The O–Cl midpoint density in OCl₂ from density matrices under an energy cap

OCl₂ lies in the yz plane, with z pointing from O along the bisector of its two equal bonds. It has O–Cl = 1.73 Å and ∠ClOCl = 113°. Ĥ is the Coulomb Hamiltonian of 12 electrons (30 more are frozen) in 8 orbitals: 6b₂² 8a₁² 2a₂² 9a₁² 7b₂² 3b₁² of Hartree–Fock (RHF) in cc-pVDZ, and the 2 virtual combinations closest to the STO-3G space. Its rounded integrals define a finite-basis problem, not the continuum one. Energies are in mEh, with totals counted from E(RHF) = −993.712 Eh. The Fock levels are 6b₂ −658 (58% on Cl), 8a₁ −639 (51% on O), 2a₂ −503 (100% on Cl), 9a₁ −486 (81% on Cl), 7b₂ −481 (99% on Cl), 3b₁ −451 (71% on Cl), 10a₁ 102 (62% on Cl) and 8b₂ 216 (52% on Cl). Percentages are uncertified weights of orbitals on sets of like atoms and, below, of vectors in excitations i → a of the RHF determinant (only the largest are listed).

ψ is the lowest of 100 ¹A₁ states (in C₂v), and A is the O–Cl midpoint density, the density of all electrons halfway between those nuclei, averaged over the 2 such bonds (in a₀⁻³). Operators are projected on these states. Enclose ⟨A⟩ in ψ by semidefinite programs over the 334 elements of the one- and two-electron density matrices, given the electron number N, the spin S and an upper bound U on the energy. Bounds are rounded outwards. Widths are taken from the printed bounds; other table entries, intermediate steps and diagnostics use unrounded values.

The one-electron matrix of A has the rounded eigenvalues 0 (×6), 0.0216, 0.0356, and the frozen electrons add 0.0879. Filling the unrounded ones from either end with 6 pairs gives A₋ = 0.087 ≤ A ≤ A₊ = 0.203. Shell by shell, RHF gives 0.08790 (frozen electrons) + 2×0.03049 (6b₂) + 2×0.00943 (8a₁) + 2×0.00707 (9a₁) + 2×0.00281 (7b₂) ≈ 0.1875. Every state has ⟨O†O⟩ ≥ 0 for O ~ aa (D), a†a† (Q) and a†a (G), and ⟨O†O + OO†⟩ ≥ 0 for aaa (T1) and a†aa (T2). For O ~ a†a that keep its spin and spatial symmetry, the eigenstate ψ also obeys 6 Brillouin equations ⟨[Ĥ, O]⟩ = 0 (B) and, being the lowest, stability, ⟨[O†, [Ĥ, O]]⟩ ≥ 0 (St). So ⟨A⟩ lies between the extremes of A over all density matrices that pass these tests and have ⟨Ĥ⟩ ≤ U; no gap is needed. With U = −64.96, from full CI, verified dual solutions give these intervals, whose widths are in units of 0.00173, the distance from RHF's 0.18751 to the uncertified true 0.18578:
conditions | largest block | seconds | energy ≥ | ⟨A⟩ | width
D and occupations ≤ 2 | 14 | 0.31 | −6968 | [0.087, 0.203] | 67
DQ | 14 | 0.49 | −182 | [0.164, 0.199] | 20
DQG | 20 | 1.3 | −67.4 | [0.1835, 0.1877] | 2.4
DQG + B | 20 | 1.4 | −67.4 | [0.1845, 0.1867] | 1.3
DQG + T1 + T2 | 144 | 27 | −65.13 | [0.1852, 0.1863] | 0.64
DQG + T1 + T2 + B | 144 | 28 | −65.13 | [0.18550, 0.18603] | 0.31

B removes 48% of the DQG width. It cannot raise the energy bound, since the relaxed set is closed under orbital rotations. T1 and T2 take the distance from that bound to U from 2.44 to 0.17, for which a square-root law predicts a width of 0.0042×√(0.17/2.44) ≈ 0.0011; it is 0.0011. Keeping occupations between 0 and 2, DQG + B gives [0.1841, 0.1868] without D, [0.1821, 0.1903] without Q and [0.165, 0.198] without G.

On states of this N and S, with the squares O†O sorted by O's spin, the DQG certificates read, with rounded multipliers, A − 0.1835 ⪰ 0.000434(U − Ĥ) + squares, whose mean in ψ includes 64% from singlet G, 12% from singlet Q and 11% from triplet G; and 0.1877 − A ⪰ 0.000402(U − Ĥ) + squares, whose mean in ψ includes 69% from singlet G, 13% from triplet Q and 8.7% from singlet Q. DQG's extreme one-electron density matrices (uncertified) differ most in:
element | of A | at the minimum | in ψ | at the maximum
9a₁–10a₁ | 0.006 | 0.009 | 0.061 | 0.124
6b₂–8b₂ | 0.0084 | −0.062 | −0.034 | −0.008
7b₂–8b₂ | 0.0026 | −0.012 | 0.006 | 0.028
8a₁–10a₁ | 0.007 | 0.017 | 0.038 | 0.057
The minimum has |⟨[Ĥ, O]⟩| = 80 for the rotation of 6b₂ into 8b₂, and a violated doublet T2 condition, led by a†(8b₂) a(10a₁) a(8b₂). The maximum has |⟨[Ĥ, O]⟩| = 79 for the rotation of 6b₂ into 8b₂, and a violated doublet T2 condition, led by a†(8a₁) a(6b₂) a(10a₁).

Looser caps give these intervals, beside the extremes over genuine states under the same cap:
cap U | all ¹A₁ states (uncertified) | DQG | DQG + B | DQG + B + St
none | – | [0.087, 0.203] | [0.089, 0.203] | [0.135, 0.203]
0 (RHF) | [0.174, 0.195] | [0.173, 0.196] | [0.177, 0.191] | [0.177, 0.191]
−62.5 (CISD) | [0.1837, 0.1878] | [0.1827, 0.1885] | [0.1839, 0.1870] | [0.1839, 0.1870]
−64.96 (full CI) | [0.18566, 0.18591] | [0.1835, 0.1877] | [0.1845, 0.1867] | [0.1845, 0.1867]

Under the RHF and CISD caps, DQG + B gives a narrower interval than perfect knowledge of which density matrices belong to states would. With no cap, B and St leave 59% of DQG's interval, and B alone 98%. The RHF value, 0.187509, is first excluded by DQG + B, and DQG + T1 + T2 + B proves that correlation in this space lowers ⟨A⟩ by 0.00147 to 0.00201 a₀⁻³.